Exactly solvable pieces for the SU(3) Heisenberg model on a modulated simple cubic lattice, J = (1/3, 1)

SU(3) spins, each with three colours, sit on an infinite simple cubic lattice with a periodic pattern of couplings. Its 3D cell has four sites (A1 to A3, B), and B(0,−1,0) is B shifted by (0,−1,0) cells. Each cell's twelve bonds form two symmetry classes:
class 1, J₁ = 1/3: A1–B(0,−1,0), A1–B(0,0,1), A2–B, A2–B(1,0,1), A3–B, A3–B(−1,−1,0) (making separate nets)
class 2, J₂ = 1: A1–A2, A1–A2(−1,−1,0), A1–A3, A1–A3(1,0,1), A2–A3(1,0,0), A2–A3(1,1,1) (making a connected net)
H = Σ J Pᵢⱼ counts each bond once, and Pᵢⱼ swaps two sites' colours. Bound the ground-state energy per site, e.

Decimal bounds are rounded outwards (lower ones down, upper ones up). Gaps and percentages come from the printed numbers.

Let pₖ be the mean of ⟨P⟩ over class k. The classes have 3/2 and 3/2 bonds per site, so e = (1/2)p₁ + (3/2)p₂. An operator inequality on a small piece, averaged over its symmetry copies, constrains p₁ and p₂ in any state. Minimizing e under such constraints gives a lower bound. A piece's sites are numbered as listed. The sum C of all swaps within a set equals Σ (column − row) over the boxes of its Young diagram, which has at most three rows, and subsets' diagrams combine by the Littlewood–Richardson rule. Diagrams are given by row lengths, in the order of the C terms.

Single bonds allow −1 ≤ p₁, p₂ ≤ 1, so e ≥ −2, with the optimum p = (−1, −1).

Stars.
(a) On the four-arm star {A1, A2, A3, A2(−1,−1,0), A3(1,0,1)}, P₁₂+P₁₃+P₁₄+P₁₅ = C(1…5) − C(2…5) has minimum −2, at [2,2,1] [2,2] (C = −2, 0) and [3,1,1] [3,1] (C = 0, 2), and next −1, at [4,1] [4] (C = 5, 6). Its four bonds of class 2 give 4p₂ ≥ −2, which the last optimum's −4 violates.
(b) On the six-arm star {A1, A2, A3, B(0,−1,0), B(0,0,1), A2(−1,−1,0), A3(1,0,1)}, P₁₂+P₁₃+P₁₄+P₁₅+P₁₆+P₁₇ = C(1…7) − C(2…7) has minimum −2, at [3,3,1] [3,3] (C = 1, 3), [4,2,1] [4,2] (C = 3, 5) and [5,1,1] [5,1] (C = 7, 9), and next −1. Its bonds 1–4, 1–5 (class 1) and 1–2, 1–3, 1–6, 1–7 (class 2) give 2p₁ + 4p₂ ≥ −2, which the last optimum's −6 violates.
By (a) and (b), e = (1/8)(4p₂) + (1/4)(2p₁ + 4p₂) ≥ −1/4 − 1/2 = −3/4, now at p = (0, −1/2).

Complete multipartite pieces.
(c) On the square {A1, B, A2, A3} (opposite corners first), P₁₃+P₁₄+P₂₃+P₂₄ = C(1…4) − C(3,4) − C(1,2) has minimum −2, at [2,1,1] [2] [1,1] (C = −2, 1, −1) and [2,2] [2] [2] (C = 0, 1, 1), up to swapping like groups of sites, and next 0, for example at [2,1,1] [1,1] [1,1] (C = −2, −1, −1). Its bonds 2–3, 2–4 (class 1) and 1–3, 1–4 (class 2) give 2p₁ + 2p₂ ≥ −2, which the last optimum's −1 satisfies.
They gain nothing, as p = (0, −1/2) still satisfies the one inequality kept for these pieces.

Trial states give upper bounds.
A group of n sites, antisymmetrized in n colours, has P = −1 inside. Between groups of n and m sites with s colours in common, ⟨P⟩ = s/(nm).
Colour {A1, A2, A3(1,0,1)} with 1,2,3 and {B} with 1, and repeat in every cell. Then p₁ = 1/3 and p₂ = (2 × (−1) + 4 × 1/3)/6 = −1/9, so e ≤ 0.
Random colours have e = 2/3, and the trial state gains 2/3 on that.

Each row keeps the pieces above it, except in the last column. Gaps run from the exact fractions above to the 0 of the trial state, relative to that gain.
pieces added | inequalities kept for these pieces (the strongest for each left side) | e ≥ | gap | e ≥ from these and single bonds
single bonds | 4 | −2.0000 | 300% | −2.0000
stars | 6 | −0.7500 | 113% | −0.7500
complete multipartite pieces | 1 | −0.7500 | 113% | −1.5000
The last column also rests on:
  for complete multipartite pieces, e = p₂ + (1/4)(2p₁ + 2p₂) ≥ −1 − 1/2 = −3/2
Of the inequalities kept in all rows together, four aren't printed above, as no bound in the table needs them.

So −0.7500 ≤ e ≤ 0.0000. The trial state leaves slack 14/9 in (a) and 20/9 in (b). Multiplied by 1/8 and 1/4, that is 26% and 74% of the gap of 3/4. With e ≤ 0, the inequalities above force −0.500 ≤ p₂ ≤ 0.334.

With unweighted pieces alone, the bound depends on the number of colours as follows:
colours | inequalities that decide | e ≥
2 | 4p₂ ≥ −1 (four-arm star); 2p₁ + 4p₂ ≥ −1 (six-arm star) | −3/8
3 | 4p₂ ≥ −2 (four-arm star); 2p₁ + 4p₂ ≥ −2 (six-arm star) | −3/4
4 | 4p₂ ≥ −3 (four-arm star); 2p₁ + 4p₂ ≥ −3 (six-arm star) | −9/8
5 | p₂ ≥ −1 (bond); 2p₁ + 4p₂ ≥ −4 (six-arm star) | −3/2
6 | p₂ ≥ −1 (bond); 2p₁ + 4p₂ ≥ −5 (six-arm star) | −7/4
8 | p₁ ≥ −1 (bond); p₂ ≥ −1 (bond) | −2